Choosing moments to bound the energy of 4-pyrone in the Hubbard model

The molecule is C₅H₄O₂, with the SMILES O=C1C=COC=C1. Its seven heavy atoms, numbered in that order, have one π orbital each, and the seven bonds are 1–2–…–7 and 2–7. The Hamiltonian is H = −t Σ hᵢⱼ + Σ εᵢnᵢ + U Σ nᵢ↑nᵢ↓, where hᵢⱼ = Σσ (c†ᵢσ cⱼσ + h.c.) hops along a bond. Here t = 1 and U = 2, so energies are in units of t. The site energy εᵢ is −1 on oxygen 1, −3 on oxygen 5, and 0 elsewhere.

E₀ is the lowest energy of this finite lattice model with eight π electrons. Which of 11 families of constraints raise a lower bound on it most?

Bounds are rounded outwards (lower ones down, upper ones up), and in the table of candidates, shares between 1.5% and 2% are rounded down. Unless stated otherwise, gaps and percentages come from the printed numbers.

The Hückel levels are −3.610, −2.053, −1, −0.843, 0.583, 1 and 1.924, so eight free electrons close a shell below a gap of 1.426, at a total of −15.01. With the interaction, the best determinant found gives E₀ ≤ −9.98549, and a Lanczos vector of spin 0 over 1225 determinants gives E₀ ≤ −10.38595. Their difference, 0.40046, serves as the correlation energy.

A ground state makes the matrix ⟨A†B⟩ positive semidefinite for A, B in any list of operators, and has ⟨A†(Σnᵢ − 8)⟩ = 0, so the least ⟨H⟩ under these conditions is a lower bound. The first list has 1, cᵢσ, nᵢ, nᵢ↑nᵢ↓, cᵢ↑cᵢ↓, the spins Sᵢ and their adjoints. Averaging over spin rotations and the symmetry (3↔7, 4↔6) leaves 99 unknown moments, and the bound is −12.65863. No state has the optimal moments found. They make atom 2 empty, single and double with probabilities p₀ = 0.000, p₁ = 1.000 and p₂ = 0.000, for which Cauchy–Schwarz limits √(⟨h₁₂⟩² + ⟨h₂₃⟩² + ⟨h₂₇⟩²) to √(8p₁)(√p₀ + √p₂) = 0.00, yet they have √(1.530² + 0.892² + 0.892²) = 1.98.

At atom 2 the equations of motion are
  [c₂↑, H] = −c₁↑ − c₃↑ − c₇↑ + 2n₂↓c₂↑,
  [n₂↓c₂↑, H] = 2n₂↓c₂↑ − (n₂↓c₁↑ − S⁻₂c₁↓ + c†₁↓c₂↑c₂↓) − (n₂↓c₃↑ − S⁻₂c₃↓ + c†₃↓c₂↑c₂↓) − (n₂↓c₇↑ − S⁻₂c₇↓ + c†₇↓c₂↑c₂↓).
They suggest some of these 11 candidates, each taken together with adjoints, spin-rotated images and i ↔ j:
- Hubbard operators: nᵢ↓cᵢ↑ on the 7 atoms
- bond hops: c†ᵢσ cⱼσ′ on the 7 bonds
- bond pairs: cᵢσ cⱼσ′ on the 7 bonds
- spin-dressed electrons: Sᶻᵢcⱼ↑ + S⁻ᵢcⱼ↓ on the 7 bonds
- charge-dressed electrons: nᵢcⱼ↑ on the 7 bonds
- pair-dressed holes: c†ⱼ↓cᵢ↑cᵢ↓ on the 7 bonds
- spin-dressed Hubbard operators: Sᶻᵢ(nⱼ↓ − ½)cⱼ↑ + S⁻ᵢ(nⱼ↑ − ½)cⱼ↓ on the 7 bonds
- distant pair dressings: c†ₖ↓cᵢ↑cᵢ↓ on the 8 pairs i, k two bonds apart
- distant pairs: cᵢσ cₖσ′ on the 8 pairs i, k two bonds apart
- three-site operators: the spin-½ parts of c†cc, one factor per atom, on the 8 connected triples
- stationarity conditions: ⟨[H, A†B]⟩ = 0, true of any eigenstate, for A and B of the form cᵢ↑ or nᵢ↓cᵢ↑

Each round tries every candidate left. The table gives the share of the remaining gap that it closes, and the best is kept. A row ends when its family is kept. We stop after six rounds. Figures for sets whose bounds aren't printed use unrounded values.

candidate | round 1 | round 2 | round 3 | round 4 | round 5 | round 6
Hubbard operators | 92%
bond hops | 82% | 1.9% | 11% | 14% | 1.5% | 1.5%
bond pairs | 45% | 0% | 0% | 5% | 1.7% | 0.3%
spin-dressed electrons | 0% | 62%
charge-dressed electrons | 58% | 34% | 32% | 54%
pair-dressed holes | 57% | 10% | 19% | 28% | 48%
spin-dressed Hubbard operators | 0% | 29% | 43% | 35% | 20% | 18%
distant pair dressings | 3% | 7% | 12% | 20% | 33% | 39%
distant pairs | 2% | 0% | 2% | 2% | 0% | 0%
three-site operators | 0% | 24% | 53%
stationarity conditions | 0% | 8% | 2% | 7% | 9% | 15%

round | added | moments | largest block | seconds for the kept set | E₀ ≥ | gap/correlation energy
1 | Hubbard operators | 136 | 10 | 0.09 | −10.56994 | 46%
2 | spin-dressed electrons | 250 | 18 | 0.1 | −10.45550 | 17%
3 | three-site operators | 1039 | 42 | 3.9 | −10.41893 | 8.2%
4 | charge-dressed electrons | 1304 | 50 | 6.2 | −10.40105 | 3.8%
5 | pair-dressed holes | 1621 | 58 | 9.3 | −10.39380 | 2.0%
6 | distant pair dressings | 2016 | 66 | 15 | −10.39073 | 1.2%

The spin-dressed electrons work together with the Hubbard operators: they raise the bound by under 0.001 in round 1, but by 0.11444 in round 2. Once the Hubbard operators are in, the gain from bond hops falls from 1.869 to 0.004. Leaving one family out of the final set multiplies its gap by 3.9 (Hubbard operators), 5.8 (spin-dressed electrons), 3.3 (three-site operators), 3.8 (charge-dressed electrons), 2.1 (pair-dressed holes) and 1.64 (distant pair dressings).

Here are some uncertified moments of the optima found, beside the symmetry-averaged trial state's. Spin correlations are left out where the energy needn't fix them yet.

moment | round 1 | round 2 | round 6 | trial state
⟨n₁⟩ | 1.387 | 1.410 | 1.424 | 1.426
⟨n₂⟩ | 0.939 | 0.925 | 0.914 | 0.913
⟨n₃⟩ | 1.025 | 1.031 | 1.031 | 1.031
⟨n₄⟩ | 0.942 | 0.926 | 0.921 | 0.920
⟨n₅⟩ | 1.740 | 1.751 | 1.758 | 1.759
⟨n₁↑n₁↓⟩ | 0.410 | 0.440 | 0.458 | 0.460
⟨n₂↑n₂↓⟩ | 0.160 | 0.157 | 0.158 | 0.158
⟨n₃↑n₃↓⟩ | 0.160 | 0.182 | 0.192 | 0.193
⟨n₄↑n₄↓⟩ | 0.118 | 0.130 | 0.136 | 0.136
⟨n₅↑n₅↓⟩ | 0.746 | 0.759 | 0.766 | 0.768
⟨h₁₂⟩ | 1.349 | 1.365 | 1.379 | 1.383
⟨h₂₃⟩ | 0.928 | 0.913 | 0.899 | 0.896
⟨h₃₄⟩ | 1.466 | 1.513 | 1.541 | 1.546
⟨h₄₅⟩ | 0.785 | 0.769 | 0.754 | 0.752
⟨S₁·S₂⟩ | – | −0.265 | −0.259 | −0.259
⟨S₂·S₃⟩ | – | −0.138 | −0.108 | −0.106
⟨S₃·S₄⟩ | – | −0.368 | −0.363 | −0.364
⟨S₄·S₅⟩ | – | −0.067 | −0.062 | −0.061

With the multipliers checked in interval arithmetic, the families kept give −10.39073 ≤ E₀ ≤ −10.38595.